Building a superpotential for a harmonic trap with a Gaussian plug, one function at a time

In the continuum in three dimensions, H = −½∇² + V(r) (ħ = 1, unit mass), with V(r) = r²/2 + e^(−2r²). Bound the lowest level E with ℓ = 3 and with ℓ = 6 by factorizing H. Errors are relative to the kinetic energy.

Bounds are rounded outwards (lower ones down, upper ones up). Errors come from the printed numbers, unless stated otherwise.

For ℓ = 3 and any φ(r), let A = d/dr − 4/r + φ. On reduced radial functions H = ½A†A + L, where L = V + ½(φ′ + 8φ/r − φ²), so E ≥ inf L (Barta), as A†A ≥ 0. If the solution of Au = 0 has a finite norm and energy, it gives the upper bound ⟨L⟩. Maximizing inf L is a convex problem. Of 33 candidate terms, each step adds the one that does best and can be rounded and proved in interval arithmetic, with near ties going to the shorter formula. A few of the others, picked by rank, are compared with it, using unrounded and uncertified optima. The tables give each step's bounds, L at a few radii, and the time to round and prove the lower bound. Errors are measured from the middle of the node count's interval.

1. Alone, r leaves an error of 0.31%. Using r/√(25 + r²) instead would make it 12 times as large, and using r/(25 + r²) instead would make it 23 times as large. With φ = r, L = 4.5 + e^(−2r²) ≥ 4.5, tightest at r = ∞. Here u = r⁴ exp(−0.5r²).
2. Adding r e^(−r²) removes 71% of the error. That gain would be 61% as large with r e^(−2r), under 1% with e^(−r) and under 1% with a constant. With φ = 0.9977r − 0.105r e^(−r²), L = 4.48965 + 0.002297355r² − 0.4725e^(−r²) + 0.2097585r²e^(−r²) + e^(−2r²) − 0.0055125r²e^(−2r²) ≥ 4.505, tightest at r ≈ 1.4 and 2.3. Here u = r⁴ exp(−0.49885r² − 0.0525e^(−r²)).
3. Adding r/(0.25 + r²) removes 20% of the error. That gain would be 96% as large with r e^(−0.5r), under 1% with e^(−r) and under 1% with a constant. With φ = r − 0.08r e^(−r²) − 0.01r/(0.25 + r²), L = 4.5 − 0.045/(0.25 + r²) + 0.01r²/(0.25 + r²) + 0.00995r²/(0.25 + r²)² − 0.36e^(−r²) + 0.16r²e^(−r²) − 0.0008r²e^(−r²)/(0.25 + r²) + e^(−2r²) − 0.0032r²e^(−2r²) ≥ 4.5054, tightest at r ≈ 1.5 and 2.5.

A validated node count gives 4.50699913 < E < 4.50699914, with a kinetic energy near 2.24.
step | lower | error | upper | error | L(0.9) | L(1.6) | L(2) | L(2.6) | L(3) | time
1 | 4.5 | 0.31% | 4.50713 | 0.0058% | 4.698 | 4.5060 | 4.5003 | 4.5000 | 4.5000 | 5 ms
2 | 4.505 | 0.089% | 4.5070041 | 0.00022% | 4.5539 | 4.5064 | 4.5059 | 4.5063 | 4.5105 | 50 ms
3 | 4.5054 | 0.071% | 4.5070066 | 0.00033% | 4.5670 | 4.5060 | 4.5065 | 4.5054 | 4.5060 | 70 ms

Refitting without one term multiplies the final unrounded error by 370 (r), 4.0 (r e^(−r²)) and 1.2 (r/(0.25 + r²)). At step 3 the dual optimum (uncertified), the lowest-energy distribution that these terms can't rule out, puts probabilities 0.3859 and 0.6141 at r ≈ 1.463 and 2.453. Its ⟨r⟩ ≈ 2.07 and ⟨V⟩ ≈ 2.27 compare with the true 2.07 and 2.27.

For ℓ = 6, L = V + ½(φ′ + 14φ/r − φ²).

1. Alone, r leaves an error of 0.0070%. Using r/√(100 + r²) instead would make it 130 times as large, and using r/(100 + r²) instead would make it 260 times as large. With φ = r, L = 7.5 + e^(−2r²) ≥ 7.5, tightest at r = ∞. Here u = r⁷ exp(−0.5r²).
2. Adding r e^(−2r) removes 7.6% of the error. That gain would be 21% as large with r e^(−0.25r²). With φ = 0.999998r − 0.004r e^(−2r), L = 7.499985 + 0.000001999998r² − 0.03e^(−2r) + 0.004r e^(−2r) + 0.003999992r²e^(−2r) − 0.000008r²e^(−4r) + e^(−2r²) ≥ 7.50002, tightest at r ≈ 2.3. Here u = r⁷ exp(−0.499999r² − 0.001e^(−2r) − 0.002r e^(−2r)).
3. Adding r e^(−0.25r²) removes 25% of the error. That gain would be 75% as large with e^(−0.5r). With φ = 0.99995r − 0.03r e^(−2r) + 0.00082r e^(−0.25r²), L = 7.499625 + 0.00004999875r² + 0.00615e^(−0.25r²) − 0.001024959r²e^(−0.25r²) − 0.225e^(−2r) + 0.03r e^(−2r) + 0.0299985r²e^(−2r) − 0.0000003362r²e^(−0.5r²) + 0.0000246r²e^(−r(2 + 0.25r)) − 0.00045r²e^(−4r) + e^(−2r²) ≥ 7.50008, tightest at r ≈ 2.0 and 3.0.

A validated node count gives 7.50026331 < E < 7.50026333, with a kinetic energy near 3.75.
step | lower | error | upper | error | L(2) | L(2.2) | L(2.7) | L(3.2) | L(4) | time
1 | 7.5 | 0.0070% | 7.50026400 | 0.000018% | 7.50034 | 7.50006 | 7.50000 | 7.50000 | 7.50000 | 3 ms
2 | 7.50002 | 0.0065% | 7.50026391 | 0.000016% | 7.50022 | 7.50003 | 7.50005 | 7.50004 | 7.50003 | 50 ms
3 | 7.50008 | 0.0049% | 7.50026368 | 9.6×10⁻⁶% | 7.50009 | 7.50011 | 7.50011 | 7.50010 | 7.50036 | 90 ms

At step 3 the dual optimum (uncertified), the lowest-energy distribution that these terms can't rule out, puts probabilities 0.322 and 0.678 at r ≈ 2.03 and 3.02. Its ⟨r⟩ ≈ 2.70 and ⟨V⟩ ≈ 3.76 compare with the true 2.69 and 3.75.

These factorizations alone put the excitation energy between 2.9930 and 2.9949.